Weighted Anderson clusters for the spin-½ Heisenberg chain of corner-sharing pentagons

Each cell n ∈ ℤ has spins aₙ, bₙ, cₙ and dₙ of length ½ (ħ = 1), and

H = Σₙ [aₙ·bₙ + bₙ·dₙ + dₙ·aₙ₊₁ + 0.25 (aₙ·cₙ + cₙ·aₙ₊₁)].

Bound the ground-state energy per cell, e, by sharing each coupling among its copies in a finite cluster, equally and then optimally.

Gaps come from the printed, rounded bounds.

If the translates of K add up to H, then e is at least K's lowest level. All bounds are verified and rounded outwards. On the consecutive sites a₁, b₁, c₁, d₁, a₂ (written a₁…a₂), equal shares give

K = a₁·b₁ + b₁·d₁ + d₁·a₂ + (1/4) (a₁·c₁ + c₁·a₂).

The sectors of K begin at −1.629 for total spin ½ (5 multiplets), −0.852 for 3/2 (4) and 0.875 for 5/2 (1). The lowest is a root of 32λ³ + 60λ² + 11λ − 3. So e ≥ −1.629.

On a₁…b₂, equal shares give

K = (1/2) (a₁·b₁ + a₂·b₂) + b₁·d₁ + d₁·a₂ + (1/4) (a₁·c₁ + c₁·a₂).

The sectors of K begin at −1.5154 for total spin 0 (5 multiplets), −1.395 for 1 (9), −0.770 for 2 (5) and 0.875 for 3 (1). The lowest is a root of 128λ⁴ + 336λ³ + 192λ² − 55λ − 30. So e ≥ −1.516.

The lowest multiplet has ⟨a₁·b₁⟩ = −0.21 and ⟨a₂·b₂⟩ = −0.61. To first order, moving part of a positive coupling to a copy with a higher mean raises the level. Optimizing and rounding gives

K = 0.7 a₁·b₁ + 0.3 a₂·b₂ + b₁·d₁ + d₁·a₂ + 0.25 a₁·c₁ + 0.25 c₁·a₂.

The sectors of K begin at −1.47901 for total spin 0, −1.457 for 1, −0.776 for 2 and 0.875 for 3. So e ≥ −1.480. This cluster's −1.478 in the table below uses the shares before rounding.

Matrix-product states of bond dimension χ give e ≤ −1.292 (χ = 2), −1.338 (χ = 4), −1.347 (χ = 8) and −1.349 (χ = 16 to 48). For 14 of the 33 clusters tried, picked by their results, the table has the lower bound with equal shares, that level's total spin, and the bound with optimized shares. A gap is the distance to −1.349 as a fraction of |e| ≈ 1.349.

cluster | spins | states | equal shares | total spin | gap | optimized | gap | time
a₁…a₂ | 5 | 32 | −1.629 | ½ | 21% | −1.629 | 21% | 0.01 s
a₁…b₂ | 6 | 64 | −1.516 | 0 | 12% | −1.478 | 9.6% | 0.01 s
d₁…b₃ | 7 | 128 | −1.622 | ½ | 20% | −1.431 | 6.1% | 0.03 s
a₁…d₂ | 8 | 256 | −1.596 | 1 | 18% | −1.425 | 5.6% | 0.05 s
a₁…a₃ | 9 | 512 | −1.457 | ½ | 8.0% | −1.394 | 3.3% | 0.03 s
b₁…b₃ | 9 | 512 | −1.532 | ½ | 14% | −1.405 | 4.2% | 0.04 s
c₁…c₃ | 9 | 512 | −1.606 | 3/2 | 19% | −1.426 | 5.7% | 0.03 s
d₁…d₃ | 9 | 512 | −1.532 | ½ | 14% | −1.405 | 4.2% | 0.04 s
a₁…b₃ | 10 | 1024 | −1.454 | 0 | 7.8% | −1.392 | 3.2% | 0.09 s
d₁…b₄ | 11 | 2048 | −1.515 | ½ | 12% | −1.380 | 2.3% | 0.1 s
c₁…b₄ | 12 | 4096 | −1.508 | 1 | 12% | −1.380 | 2.3% | 0.4 s
a₁…a₄ | 13 | 8192 | −1.436 | 3/2 | 6.4% | −1.377 | 2.1% | 0.6 s
a₁…b₄ | 14 | 16384 | −1.424 | 1 | 5.6% | −1.370 | 1.6% | 2 s
d₁…a₅ | 14 | 16384 | −1.424 | 1 | 5.6% | −1.370 | 1.6% | 2 s

So −1.370 ≤ e ≤ −1.349. The lower bound comes from the row a₁…b₄, by a separate certificate that is not printed. Optimized, a₁…a₃ already beats the −1.424 of 14 spins with equal shares. The cluster c₁…c₃, which cuts b₁·d₁, a₁·c₁ on the left and b₃·d₃, c₃·a₄ on the right, leaves an optimized gap of 0.077, which is 1.7 times the 0.045 of a₁…a₃, which cuts d₀·a₁, c₀·a₁ on the left and a₃·b₃, a₃·c₃ on the right. On d₁…b₄ optimizing gains 0.135. With the rest kept equal, reweighting aₙ·bₙ, bₙ·dₙ and dₙ·aₙ₊₁ alone recovers 97% of the unrounded gain; aₙ·cₙ and cₙ·aₙ₊₁ alone, 30% (separate gains need not add up).

On d₁…a₅, the rounded shares below, listed from left to right, prove e ≥ −1.372. This cluster's −1.370 in the table above uses the shares before rounding. At the optimum, some state of the lowest level gives all copies of a term one mean. The means are uncertified.

term | copies' means at equal shares | new shares | common mean at the optimum | trial state
aₙ·bₙ | −0.31, −0.41, −0.56 | 0.18, 0.5, 0.32 | −0.435 | −0.430
bₙ·dₙ | −0.59, −0.52, −0.35 | 0.3, 0.51, 0.19 | −0.453 | −0.448
dₙ·aₙ₊₁ | −0.64, −0.25, −0.30, −0.58 | 0.05, 0.42, 0.45, 0.08 | −0.434 | −0.430
aₙ·cₙ | −0.004, −0.29, 0.02 | 0.06, 0.12, 0.07 | −0.077 | −0.085
cₙ·aₙ₊₁ | −0.34, 0.01, −0.20 | 0.1, 0.13, 0.02 | −0.115 | −0.085

Periodic rings have the uncertified energies per cell −1.4143 for 2 cells (below [−1.370, −1.349]), −1.3436 for 3 (above) and −1.3648 for 4 (inside).

With coupling J on aₙ·cₙ and cₙ·aₙ₊₁, the cluster a₁…b₂ has these rounded best shares. The upper bounds use χ ≤ 16.

J | equal-share bound | shares of aₙ·bₙ | e ≥ | e ≤
0.125 | −1.447 | 0.6, 0.4 | −1.437 | −1.334
0.375 | −1.603 | 0.75, 0.25 | −1.525 | −1.376
0.5 | −1.702 | 0.75, 0.25 | −1.587 | −1.419
0.75 | −1.918 | 0.9, 0.1 | −1.712 | −1.568